A wire with nine sharp bends

A hard-walled strip of width 1 has mitred corners. Its centre line comes from infinity, turns 60° left at A, runs 1.5, turns 45° left at B, runs 0.5, turns 30° right at C, runs 1.5, turns 90° right at D, runs 1.5, turns 75° left at E, runs 1, turns 45° left at F, runs 2.5, turns 150° right at G, runs 2.5, turns 45° left at H, runs 2, turns 60° left at I, and goes on for ever. Bound the eigenvalues λₙ of −∇² below the continuum's edge π².

Bounds are rounded outwards (lower ones down, upper ones up), and the sector's radius is rounded down. Gaps and binding energies come from the printed numbers.

A 30° sector of radius 3.863 fits into the outer corner at G, out to the inner corner. The first zero of J₆ is below 9.937, so λ₁ ≤ (9.937/3.863)² ≤ 6.618, which is already below the edge.

Let the two leads start 1/4 beyond the first and last inner corners. Cut each lead off. A hard wall at the cut raises the levels. A Robin wall with the coefficient κ = √(t − ε), where t is that lead's threshold, can only lower any level that lies below the energy ε. With ε at the edge, finite elements (Lehmann–Goerisch from below, Ritz from above) bracket the count:

lead kept, in widths | Robin levels ≥ | hard levels ≤ | count | time
0 | 5.818, 8.906, 9.468, 9.486, 10.06 | 5.820, 8.919, 9.916 | 2 to 4 | 0.7 s
1/2 | 5.818, 8.910, 9.557, 9.579, 10.05 | 5.820, 8.916, 9.853, 9.994 | 3 to 4 | 0.9 s
3/2 | 5.818, 8.912, 9.627, 9.652, 10.03 | 5.820, 8.915, 9.746, 9.807, 10.16 | 4 | 0.7 s

Putting ε at each level gives the lower bounds below, and trial tails that decay at the rate κ give the upper ones. Binding is the edge minus the upper bound.

n | κ | lower | upper | binding/edge | gap/binding
1 | 2.012 | 5.81906 | 5.81917 | 41.0% | 0.0027%
2 | 0.9773 | 8.91325 | 8.91401 | 9.68% | 0.080%
3 | 0.4414 | 9.67441 | 9.67456 | 1.98% | 0.077%
4 | 0.4029 | 9.70706 | 9.70715 | 1.65% | 0.055%

So exactly four levels lie below the edge. By the same method, a lone bend has its lowest level in [9.8597, 9.8599] at 30°, [9.8208, 9.8210] at 45°, [9.7195, 9.7199] at 60°, [9.5159, 9.5166] at 75°, [9.1690, 9.1702] at 90° and [5.8233, 5.8309] at 150°. So by the upper bounds λ₁ binds 1.00 times as strongly as the sharpest bend alone. The table gives the trial probabilities (uncertified).

n | AB | BC | CD | DE | EF | FG | GH | HI | both ends
1 | <0.1% | <0.1% | <0.1% | <0.1% | 0.3% | 49.7% | 49.7% | 0.3% | <0.1%
2 | 2.2% | 2.4% | 32.2% | 46.1% | 13.5% | 2.8% | 0.5% | <0.1% | 0.3%
3 | 31.2% | 5.6% | 3.8% | 3.1% | 5.4% | 4.0% | 2.5% | 4.2% | 40.2%
4 | 4.0% | 0.5% | 0.2% | 0.5% | 0.3% | 1.2% | 5.8% | 37.7% | 49.8%